Order of two Bloch levels at k = (0, 1/2, 1) in a rhombohedral lattice with space group R3̄m

A particle in the infinite continuum has H = −∇² + V, with

V = 0.3 C₁ + 0.1 C₂ + 0.1 C₃
C₁ = cos 3z
C₂ = cos(x + z) + cos(y − z) + cos(x − y − z)
C₃ = cos(x − 2z) + cos(y + 2z) + cos(x − y + 2z)

The coordinates are the phases bᵢ·r of the conventional cell's reciprocal basis, so ∇² = ∂x² + ∂x∂y + ∂y² + 0.1∂z², with energies in units of ħ²b₁²/2m. Reciprocal vectors G = (h, j, l) have integer entries with j + l − h divisible by 3, and |G|² = h² + hj + j² + 0.1l².

At Bloch vector k = (0, 1/2, 1), sector A is even under (x, y, z) → (−x, −y, −z) and (−x + y, y, z). Sector B is even under (−x + y, y, z), and odd under (−x, −y, −z). Bound their lowest levels, E_A and E_B, and Δ = E_B − E_A.

Bounds are rounded outwards (lower ones down, upper ones up), and each term in a sum's upper bound is rounded up. Percentages, and bounds on Δ for this V, come from the printed numbers.

Term by term V ≥ −(0.3×1 + 0.1×3 + 0.1×3) = −0.9, and subdividing the cell proves V ≥ v = −0.395.

Sector A has symmetrized waves of kinetic energy 0.35, 0.65, 0.75, …, of which nine are needed.

function | kinetic energy t | mean square
f₁ = cos(y/2 + z) | 0.35 | 1/2
f₂ = cos(y/2 − 2z) | 0.65 | 1/2
f₃ = cos(x − y/2) | 0.75 | 1/2
f₄ = cos(x − y/2) cos 3z | 1.65 | 1/4
f₅ = cos(x − 3y/2 + z) + cos(x + y/2 − z) | 1.85 | 1
f₆ = cos(y/2 + 4z) | 1.85 | 1/2
f₇ = cos(x − 3y/2 − 2z) + cos(x + y/2 + 2z) | 2.15 | 1
f₈ = cos(3y/2) | 2.25 | 1/2
f₉ = cos(3y/2 + 3z) | 3.15 | 1/2

C₁f₁ = (1/2) f₂ + (1/2) f₆
C₂f₁ = (1/2) f₂ + f₃ + (1/2) f₇ + (1/2) f₈
C₃f₁ = (1/2) f₁ + f₄ + (1/2) f₅ + (1/2) f₉
Vf₁ = 0.05 f₁ + 0.2 f₂ + 0.1 f₃ + 0.1 f₄ + 0.05 f₅ + 0.15 f₆ + 0.05 f₇ + 0.05 f₈ + 0.05 f₉

So f₁ has energy θ = 0.35 + 0.05 = 0.4, and squared couplings (after normalization) w₂ = 0.2² = 0.04, w₃ = 0.1² = 0.01, w₄ = 0.1²/2 = 0.005, w₅ = 0.05²×2 = 0.005, w₆ = 0.15² = 0.0225, w₇ = 0.05²×2 = 0.005, w₈ = 0.05² = 0.0025 and w₉ = 0.05² = 0.0025. W = V − v is nonnegative with mean 0.445 in f₁, so Cauchy–Schwarz gives W ≥ |Wf₁⟩⟨Wf₁|/⟨f₁, Wf₁⟩ (Aronszajn). This rank-one term lifts the lowest level of −∇² + v from −0.045 to at least E, for any E between that and the next level, 0.255, at which Σ w/(t + v − E) ≤ 0.445²/(E + 0.045) − 0.445. At E = 0.16 the left side is 0.04/0.095 + 0.01/0.195 + 0.005/1.095 + 0.0275/1.295 + 0.005/1.595 + 0.0025/1.695 + 0.0025/2.595 ≤ 0.422 + 0.052 + 0.005 + 0.022 + 0.004 + 0.002 + 0.001 = 0.508 and the right is at least 0.52, so E_A ≥ 0.16. V averages 0 in f₂, so f₁ + u f₂ has energy (0.4 + 0.4 u + 0.65 u²)/(1 + u²), and u = −0.55 gives E_A ≤ 0.29.

Sector B starts at t = 0.35, 0.65, 1.65, …, of which eight are needed.

function | t | mean square
g₁ = sin(y/2 + z) | 0.35 | 1/2
g₂ = sin(y/2 − 2z) | 0.65 | 1/2
g₃ = cos(x − y/2) sin 3z | 1.65 | 1/4
g₄ = sin(x − 3y/2 + z) − sin(x + y/2 − z) | 1.85 | 1
g₅ = sin(y/2 + 4z) | 1.85 | 1/2
g₆ = sin(x − 3y/2 − 2z) − sin(x + y/2 + 2z) | 2.15 | 1
g₇ = sin(3y/2) | 2.25 | 1/2
g₈ = sin(3y/2 + 3z) | 3.15 | 1/2

C₁g₁ = (1/2) g₂ + (1/2) g₅
C₂g₁ = −(1/2) g₂ − (1/2) g₆ + (1/2) g₇
C₃g₁ = −(1/2) g₁ + g₃ − (1/2) g₄ + (1/2) g₈
Vg₁ = −0.05 g₁ + 0.1 g₂ + 0.1 g₃ − 0.05 g₄ + 0.15 g₅ − 0.05 g₆ + 0.05 g₇ + 0.05 g₈

Here θ = 0.35 − 0.05 = 0.3, and w₂ = 0.1² = 0.01, w₃ = 0.1²/2 = 0.005, w₄ = 0.05²×2 = 0.005, w₅ = 0.15² = 0.0225, w₆ = 0.05²×2 = 0.005, w₇ = 0.05² = 0.0025 and w₈ = 0.05² = 0.0025. Now W has mean 0.345, and E = 0.18 lies between −0.045 and 0.255. The sum is 0.01/0.075 + 0.005/1.075 + 0.0275/1.275 + 0.005/1.575 + 0.0025/1.675 + 0.0025/2.575 ≤ 0.134 + 0.005 + 0.022 + 0.004 + 0.002 + 0.001 = 0.168, against 0.345²/0.225 − 0.345 ≥ 0.184, so E_B ≥ 0.18. V averages 0 in g₂, so g₁ + u g₂ has energy (0.3 + 0.2 u + 0.65 u²)/(1 + u²), and u = −0.27 gives E_B ≤ 0.28.

So far −0.11 ≤ Δ ≤ 0.12, which leaves the order open. Now let P project on a sector's n functions of least kinetic energy, listed above or not. Ritz's upper bound ignores the rest. Schur's lower bound keeps the couplings to them, but lowers V to −0.395 among them. Aronszajn's lowers W = V + 0.395 ≥ 0 to WP(PWP)⁻¹PW, and also bounds the second level, which Temple's inequality needs.

sector | n | Ritz (upper) | Schur | Aronszajn | Temple | (upper − best lower)/splitting | time
A | 1 | 0.40 | 0.09 | 0.16 | no bound | 979% | 5 ms
A | 3 | 0.286 | 0.268 | 0.269 | 0.206 | 69% | 5 ms
A | 7 | 0.2761 | 0.2720 | 0.2722 | 0.2487 | 16% | 6 ms
A | 16 | 0.272833 | 0.272796 | 0.272797 | 0.272304 | 0.15% | 6 ms
A | 36 | 0.27280018 | 0.27280001 | 0.27280001 | 0.27279624 | 0.00069% | 10 ms
B | 1 | 0.30 | 0.16 | 0.18 | −0.52 | 490% | 5 ms
B | 3 | 0.269 | 0.241 | 0.243 | 0.174 | 106% | 5 ms
B | 7 | 0.2496 | 0.2480 | 0.2481 | 0.2401 | 6.1% | 5 ms
B | 17 | 0.248353 | 0.248292 | 0.248293 | 0.247666 | 0.24% | 6 ms
B | 38 | 0.24829775 | 0.24829759 | 0.24829760 | 0.24829454 | 0.00061% | 9 ms

Hence −0.02450258 ≤ Δ ≤ −0.02450226, and B is lower. The table's percentages take the splitting as 0.02450242. Among all the levels at this k (uncertified), E_A is band 2 and E_B is band 1.

First-order perturbation theory gives Δ = −0.1. Second order gives 0.4 − 0.04/0.3 − 0.01/0.4 − 0.005/1.3 − 0.0275/1.5 − 0.005/1.8 − 0.0025/1.9 − 0.0025/2.8 ≈ 0.2145 for A, which is provably too low, by about 238% of |Δ|. For B it gives 0.3 − 0.01/0.3 − 0.005/1.3 − 0.0275/1.5 − 0.005/1.8 − 0.0025/1.9 − 0.0025/2.8 ≈ 0.2395, which is provably too low, by about 36% of |Δ|.

With λV in place of V, the two unrounded second-order sums predict Δ ≈ −0.1 λ + 0.125 λ².

λ | predicted | certified Δ
−1 | 0.225 | [0.208, 0.209]
0.25 | −0.0172 | [−0.0179, −0.0178]
0.5 | −0.0188 | [−0.0249, −0.0248]
1 | 0.0250 | [−0.0246, −0.0245]
2 | 0.300 | [−0.0161, −0.0160]
4 | 1.60 | [−0.0162, −0.0161]